Consistent marginals for the XXZ chain with three-spin hopping

Each site n ∈ ℤ has a spin ½, with Pauli matrices Xₙ, Yₙ, Zₙ, and

H = Σₙ [XₙXₙ₊₁ + YₙYₙ₊₁ + XₙZₙ₊₁Xₙ₊₂ + YₙZₙ₊₁Yₙ₊₂ + 0.5 ZₙZₙ₊₁].

Bound the ground-state energy per site, e, by requiring a cluster's density matrix to look translation invariant.

Gaps and percentages come from the printed, rounded numbers, unless stated otherwise.

On sites 1…5, sharing each term equally among its copies gives

K = (1/4) (X₁X₂ + X₂X₃ + X₃X₄ + X₄X₅ + Y₁Y₂ + Y₂Y₃ + Y₃Y₄ + Y₄Y₅) + (1/3) (X₁Z₂X₃ + X₂Z₃X₄ + X₃Z₄X₅ + Y₁Z₂Y₃ + Y₂Z₃Y₄ + Y₃Z₄Y₅) + (1/8) (Z₁Z₂ + Z₂Z₃ + Z₃Z₄ + Z₄Z₅),

whose translates add up to H. The sectors of K begin at −1.925 for even parity of the number of steps down from all spins up and −2.1323 for odd. So e ≥ −2.133 (bounds are verified and rounded outwards). Averaged over translations, the true state has the same reduced density matrix (marginal) on sites 1…4 and on 2…5, and minimizing ⟨K⟩ under that condition raises the bound to −1.988. To see what matters, each row below requires one more operator to have the same mean on all its copies in the cluster. Each was picked for its gain and simplicity, from up to 13 tried at that step.

operator | copies' means in the previous optimal density matrix | e ≥ | part of the full gain so far | lost if only this row is dropped (from unrounded values)
ZₙZₙ₊₁ | −0.62, −0.21, −0.21, −0.62 | −2.034 | 68% | 45%
ZₙZₙ₊₂ | −0.04, 0.22, −0.04 | −2.002 | 90% | 19%
Zₙ | −0.03, −0.13, −0.24, −0.13, −0.03 | −1.991 | 98% | 8%

The multipliers of these conditions add terms that cancel between translates. Rounded, they give the certificate

K′ = 0.25 X₁X₂ + 0.25 X₂X₃ + 0.25 X₃X₄ + 0.25 X₄X₅ + 0.25 Y₁Y₂ + 0.25 Y₂Y₃ + 0.25 Y₃Y₄ + 0.25 Y₄Y₅ + 0.35 X₁Z₂X₃ + 0.3 X₂Z₃X₄ + 0.35 X₃Z₄X₅ + 0.35 Y₁Z₂Y₃ + 0.3 Y₂Z₃Y₄ + 0.35 Y₃Z₄Y₅ − 0.1 Z₁Z₂ + 0.35 Z₂Z₃ + 0.35 Z₃Z₄ − 0.1 Z₄Z₅ − 0.15 Z₁Z₃ + 0.3 Z₂Z₄ − 0.15 Z₃Z₅ + 0.05 Z₁ − 0.1 Z₃ + 0.05 Z₅.

The sectors of K′ begin at −1.968 for even parity and −1.9993 for odd. So e ≥ −2.000. The last row's −1.991 uses the multipliers before rounding, and the full −1.988 uses all the conditions, in separate certificates.

Matrix-product states of bond dimension χ give e ≤ −1.730 (χ = 2), −1.771 (χ = 4), −1.778 (χ = 8) and −1.779 (χ = 16 to 32). The best product state found has −1.141, so the correlation energy is about 0.638. The table's three lower bounds impose no condition, equal means for the terms of H, and equal marginals. The gap from the third to −1.779 is given relative to the correlation energy.

cluster | states | no condition | terms of H | marginals | gap | time
1, 2, 3 | 8 | −2.851 | −2.851 | −2.834 | 165% | 0.3 s
1…4 | 16 | −2.250 | −2.062 | −2.058 | 44% | 0.02 s
1…5 | 32 | −2.133 | −2.021 | −1.988 | 33% | 0.02 s
1…6 | 64 | −2.046 | −1.940 | −1.938 | 25% | 0.04 s
1…7 | 128 | −1.975 | −1.875 | −1.868 | 14% | 0.6 s

Hence −1.868 ≤ e ≤ −1.779. The lower bound comes from the marginals on sites 1…7, by a separate certificate that is not printed. On sites 1…7, operators outside H close 7% of the gap left at −1.875.

uncertified mean | optimum on 5 spins | on 7 | trial state
XₙXₙ₊₁ | −0.637 | −0.594 | −0.580
YₙYₙ₊₁ | −0.637 | −0.594 | −0.578
XₙZₙ₊₁Xₙ₊₂ | −0.259 | −0.262 | −0.235
YₙZₙ₊₁Yₙ₊₂ | −0.259 | −0.262 | −0.232
ZₙZₙ₊₁ | −0.391 | −0.314 | −0.308
ZₙZₙ₊₂ | 0.008 | 0.031 | 0.053
Zₙ | −0.217 | −0.268 | −0.264

The optimum has entropy 0.25 bits on sites 1…5 but 1.03 on 1…4, a drop that no translation-invariant state can have. On 1…7 the drop is 0.31 bits.

With coefficient g on O = ZₙZₙ₊₁, equal marginals within sites 1…6 and freshly optimized trial states with χ ≤ 16 give:

g | e ≥ | e ≤ | product state | gap | ⟨O⟩ at the optimum | in the trial state
0.25 | −1.879 | −1.709 | −1.161 | 31% | −0.232 | −0.251
0.5 | −1.938 | −1.779 | −1.141 | 25% | −0.241 | −0.308
0.75 | −2.003 | −1.863 | −1.125 | 19% | −0.288 | −0.364
1 | −2.083 | −1.961 | −1.135 | 15% | −0.356 | −0.420
1.5 | −2.305 | −2.200 | −1.500 | 15% | −0.527 | −0.537